The third gap of the optical superlattice −cos 2x − cos 4x − 2 cos 10x

An atom on the infinite line has H = −d²/dx² + V with V = −cos 2x − cos 4x − 2 cos 10x, of period π, in recoil units. Bound the gap between bands 3 and 4.

Bounds are rounded outwards (lower ones down, upper ones up). Percentages, and bounds on the gap for this V, come from the printed numbers.

V is even, so by Floquet theory gap n lies between the levels aₙ and bₙ that grow out of cos nx and sin nx. Here they are a₃ and b₃, of antiperiod π. Adding the amplitudes gives V ≥ v = −4.

a₃ is the second level among cos x, cos 3x, cos 5x, …, where
V cos x = −0.5 cos x − cos 3x − 0.5 cos 5x − cos 9x − cos 11x
V cos 3x = −cos x − 0.5 cos 5x − 1.5 cos 7x − cos 13x
V cos 5x = −0.5 cos x − 0.5 cos 3x − cos 5x − 0.5 cos 7x − 0.5 cos 9x − cos 15x
V cos 7x = −1.5 cos 3x − 0.5 cos 5x − 0.5 cos 9x − 0.5 cos 11x − cos 17x
V cos 9x = −cos x − 0.5 cos 5x − 0.5 cos 7x − 0.5 cos 11x − 0.5 cos 13x − cos 19x
Twice the mean of f(H − E)g, for f and g up to cos 9x, is the matrix

  [0.5 − E, −1, −0.5, 0, −1]
  [−1, 9 − E, −0.5, −1.5, 0]
  [−0.5, −0.5, 24 − E, −0.5, −0.5]
  [0, −1.5, −0.5, 49 − E, −0.5]
  [−1, 0, −0.5, −0.5, 81 − E]

At E = 9.047 its pivots in Gaussian elimination (exact in sign) are −8.55, 0.0700, 12.2, −0.324 and 87.5. As two are negative, min–max gives a₃ < 9.047. On the omitted waves H − E ≥ q² + v − E, where q ≥ 11 is the wave number. So the Schur complement is at least the matrix minus Σ uuᵀ/(q² + v − E), with u each wave's column of couplings. For the lower bound take E = 9.04:

omitted | u | denominator
cos 11x | (−1, 0, 0, −0.5, −0.5) | 121 − 4 − 9.04 = 107.96
cos 13x | (0, −1, 0, 0, −0.5) | 169 − 4 − 9.04 = 155.96
cos 15x | (0, 0, −1, 0, 0) | 225 − 4 − 9.04 = 211.96
cos 17x | (0, 0, 0, −1, 0) | 289 − 4 − 9.04 = 275.96
cos 19x | (0, 0, 0, 0, −1) | 361 − 4 − 9.04 = 347.96

The entries that change are
(1, 1): −8.54 − 1/107.96 ≈ −8.549263
(1, 4): 0 − 0.5/107.96 ≈ −0.004631
(1, 5): −1 − 0.5/107.96 ≈ −1.004631
(2, 2): −0.04 − 1/155.96 ≈ −0.046412
(2, 5): 0 − 0.5/155.96 ≈ −0.003206
(3, 3): 14.96 − 1/211.96 ≈ 14.955282
(4, 4): 39.96 − 0.25/107.96 − 1/275.96 ≈ 39.954061
(4, 5): −0.5 − 0.25/107.96 ≈ −0.502316
(5, 5): 71.96 − 0.25/107.96 − 0.25/155.96 − 1/347.96 ≈ 71.953207

The pivots become −8.55, 0.0706, 12.2, 0.0968 and 24.2. As only one is negative, a₃ ≥ 9.04.

b₃ is the second level among sin x, sin 3x, sin 5x, …, where
V sin x = 0.5 sin x − 0.5 sin 5x + sin 9x − sin 11x
V sin 3x = −0.5 sin 5x + 0.5 sin 7x − sin 13x
V sin 5x = −0.5 sin x − 0.5 sin 3x + sin 5x − 0.5 sin 7x − 0.5 sin 9x − sin 15x
V sin 7x = 0.5 sin 3x − 0.5 sin 5x − 0.5 sin 9x − 0.5 sin 11x − sin 17x
V sin 9x = sin x − 0.5 sin 5x − 0.5 sin 7x − 0.5 sin 11x − 0.5 sin 13x − sin 19x
Up to sin 9x the matrix is

  [1.5 − E, 0, −0.5, 0, 1]
  [0, 9 − E, −0.5, 0.5, 0]
  [−0.5, −0.5, 26 − E, −0.5, −0.5]
  [0, 0.5, −0.5, 49 − E, −0.5]
  [1, 0, −0.5, −0.5, 81 − E]

At E = 8.98 its pivots are −7.48, 0.0200, 4.55, −4.10 and 72.3. As two are negative, b₃ < 8.98. For the lower bound take E = 8.973:

omitted | u | denominator
sin 11x | (−1, 0, 0, −0.5, −0.5) | 121 − 4 − 8.973 = 108.027
sin 13x | (0, −1, 0, 0, −0.5) | 169 − 4 − 8.973 = 156.027
sin 15x | (0, 0, −1, 0, 0) | 225 − 4 − 8.973 = 212.027
sin 17x | (0, 0, 0, −1, 0) | 289 − 4 − 8.973 = 276.027
sin 19x | (0, 0, 0, 0, −1) | 361 − 4 − 8.973 = 348.027

The entries that change are
(1, 1): −7.473 − 1/108.027 ≈ −7.4822569
(1, 4): 0 − 0.5/108.027 ≈ −0.0046285
(1, 5): 1 − 0.5/108.027 ≈ 0.9953715
(2, 2): 0.027 − 1/156.027 ≈ 0.0205909
(2, 5): 0 − 0.5/156.027 ≈ −0.0032046
(3, 3): 17.027 − 1/212.027 ≈ 17.0222836
(4, 4): 40.027 − 0.25/108.027 − 1/276.027 ≈ 40.0210629
(4, 5): −0.5 − 0.25/108.027 ≈ −0.5023142
(5, 5): 72.027 − 0.25/108.027 − 0.25/156.027 − 1/348.027 ≈ 72.0202101

The pivots become −7.48, 0.0206, 4.91, 0.302 and 68.1. As only one is negative, b₃ ≥ 8.973.

So 0.06 ≤ a₃ − b₃ ≤ 0.074. With other numbers of waves in each sector:

waves | b₃ | a₃ | uncertainty/gap | time
2 | [8.965, 9.001] | [9.031, 9.117] | 182% | 2 ms
3 | [8.972, 8.986] | [9.033, 9.104] | 127% | 2 ms
4 | [8.9730, 8.9795] | [9.0400, 9.0466] | 20% | 2 ms
5 | [8.9730, 8.9795] | [9.0400, 9.0465] | 19% | 2 ms
6 | [8.9730, 8.9795] | [9.0400, 9.0464] | 19% | 2 ms
7 | [8.9732019, 8.9732072] | [9.040210, 9.040222] | 0.026% | 2 ms
8 | [8.97320202, 8.97320239] | [9.0402106, 9.0402168] | 0.0098% | 2 ms
9 | [8.97320202, 8.97320211] | [9.04021073, 9.04021081] | 0.00025% | 3 ms

The gap therefore lies in [0.06700862, 0.06700879].

Perturbatively, a₃ − b₃ is about twice the amplitude for scattering from wave number −3 to 3. Keeping only forward steps:
−3 → −1 → 1 → 3: (−0.5)×(−0.5)×(−0.5)/(8×8) ≈ −0.00195
−3 → −1 → 3: (−0.5)×(−0.5)/8 ≈ 0.0313
−3 → 1 → 3: (−0.5)×(−0.5)/8 ≈ 0.0313
Twice their sum is about 0.121, which is 1.81 times the true value.

Changing one amplitude:

amplitude of cos 10x | a₃ − b₃
2 | [0.172, 0.173]
0 | [0.119, 0.120]
−1 | [0.0932, 0.0933]
−2 | [0.0670, 0.0671]
−4 | [0.0150, 0.0151]
−6 | [−0.0360, −0.0359]

The change of sign proves that gap 3 closes for some amplitude between −6 and −4.